The scattering length of the potential r²e^(−r) + e^(−3r) in the s wave, bounded by its Born series

In the continuum in three dimensions, H = −∇² + g v(r) (ħ = 1, mass ½), with v(r) = r²e^(−r) + e^(−3r). At zero energy and ℓ = 0 the radial function R approaches 1 − a/r. How tightly do N Born terms confine a at g = 5 and g = −0.12, and what changes with v multiplied by e^(−r)?

Bounds are rounded outwards (lower ones down, upper ones up), as is the limit on the eigenvalues x, but coefficients in formulas go to the nearest. Percentages, except shares of μ, come from the printed numbers.

Expand r R = Σ(−g)ⁿfₙ from the free solution f₀ = r. Later orders are bounded and solve −fₙ₊₁″ = v fₙ with fₙ₊₁(0) = 0. Then a = m₀g − m₁g² + m₂g³ − …, with mₙ = fₙ₊₁(∞).

v f₀ = r³e^(−r) + r e^(−3r)
f₁ = 650/27 − (24 + 18r + 6r² + r³)e^(−r) − (2/27 + r/9)e^(−3r)
m₀ = 650/27 ≈ 24.07407
v f₁ = 650r²e^(−r)/27 − (24r² + 18r³ + 6r⁴ + r⁵)e^(−2r) + 650e^(−3r)/27 − (24 + 18r + 164r²/27 + 10r³/9)e^(−4r) − (2/27 + r/9)e^(−6r)
f₂ = 1640897/15552 − (1300/9 + 2600r/27 + 650r²/27)e^(−r) + (315/8 + 477r/8 + 81r²/2 + 57r³/4 + 11r⁴/4 + r⁵/4)e^(−2r) − 650e^(−3r)/243 + (1285/576 + 2735r/1728 + 209r²/432 + 5r³/72)e^(−4r) + (1/324 + r/324)e^(−6r)
m₁ = 1640897/15552 ≈ 105.5104
m₂ ≈ 486.4523, m₃ ≈ 2254.991, m₄ ≈ 10460.51, m₅ ≈ 48529.12, m₆ ≈ 225142.5

These are moments of a positive measure μ on the eigenvalues x of the Birman–Schwinger kernel K = √v (−∇²)⁻¹ √v, and a = ∫ g dμ/(1 + gx). Here Tr K = 55/9 ≈ 6.1111, which exceeds each x, so 0 < x < 1/0.163. For g > −0.163, Jensen's inequality for dμ shows that (650g/27)/(1 + 4.38274g) is below a for repulsion and above it for attraction. For x dμ it gives a ≤ 650g/27 − (1640897g²/15552)/(1 + 4.61047g). For (1 − 0.163x)dμ, whose mean is (m₁ − 0.163m₂)/(m₀ − 0.163m₁) ≈ 3.81313, it gives a ≥ 18.1680g/(1 + 3.81313g) + 5.90603g/(1 + 1000g/163). With m₀m₂ − m₁² ≈ 578.46, m₀m₃ − m₁m₂ ≈ 2961.1 and m₁m₃ − m₂² ≈ 1289.0, the two-point Gauss rule sharpens the first formula to (650g/27 + 17.7228g²)/(1 + 5.11892g + 2.22839g²). Decimals are shown rounded, while these formulas, the Born sums and the bounds use unrounded ones. The tables use such rules for N moments, fixing nodes at the ends of the range as needed (Radau, Lobatto), and gaps are relative to a as found by direct integration.

At g = 5 the series diverges, its radius being below m₀/m₁ ≈ 0.2282:
N | Born sum | lower | upper | gap
1 | 120.4 | 3.80 | 121 | 1630%
2 | −2517 | 5.25 | 37.1 | 443%
3 | 58290 | 5.45 | 10.71 | 73%
4 | −1351000 | 6.84 | 10.28 | 48%
5 | 3.134×10⁷ | 6.86 | 7.41 | 7.7%
6 | −7.269×10⁸ | 7.159 | 7.39 | 3.2%
7 | 1.686×10¹⁰ | 7.161 | 7.1985 | 0.52%
Direct integration (uncertified) gives 7.1890, so the upper bound has 90% of the slack at N = 4.

At g = −0.12 the sector has no bound state, since 0.12 < 0.163:
N | Born sum | lower | upper | gap
1 | −2.889 | −10.96 | −2.88 | 128%
2 | −4.408 | −8.65 | −6.09 | 41%
3 | −5.249 | −6.71 | −6.289 | 6.7%
4 | −5.716 | −6.337 | −6.30340 | 0.53%
5 | −5.977 | −6.30417 | −6.3036066 | 0.0089%
Direct integration (uncertified) gives −6.3036113, so the four-term sum misses by 9.3% and the Gauss rule by 0.0034%.

With v multiplied by e^(−r):
v f₀ = r³e^(−2r) + r e^(−4r)
f₁ = 25/32 − (3/4 + 9r/8 + 3r²/4 + r³/4)e^(−2r) − (1/32 + r/16)e^(−4r)
m₀ = 25/32 = 0.78125
v f₁ = 25r²e^(−2r)/32 + (25/32 − 3r²/4 − 9r³/8 − 3r⁴/4 − r⁵/4)e^(−4r) − (3/4 + 9r/8 + 25r²/32 + 5r³/16)e^(−6r) − (1/32 + r/16)e^(−8r)
f₂ = 37877/165888 − (75/256 + 25r/64 + 25r²/128)e^(−2r) + (115/4096 + 477r/2048 + 81r²/256 + 57r³/256 + 11r⁴/128 + r⁵/64)e^(−4r) + (743/20736 + 173r/3456 + 35r²/1152 + 5r³/576)e^(−6r) + (3/4096 + r/1024)e^(−8r)
m₁ = 37877/165888 ≈ 0.2283288
m₂ ≈ 0.07065805, m₃ ≈ 0.02201943
Now Tr K = 7/16 = 0.4375 and Tr K² = 929/9216 ≈ 0.10080, so 0 < x < 1/3.1. For g > −3.1, 0.120803g/(1 + 0.126497g) + 0.660447g/(1 + 10g/31) ≤ a ≤ 25g/32 − (37877g²/165888)/(1 + 0.309458g). At g = 5 that is 1.633 ≤ a ≤ 1.666, around the integrated 1.65336, a gap of 2.0% instead of 73%. The Gauss rule (25g/32 + 0.0440284g²)/(1 + 0.348617g + 0.0114448g²) gives a ≥ 1.65289. Numerically, the largest x is 1/3.205 instead of 1/0.2155, and its share of μ 93% instead of 94%.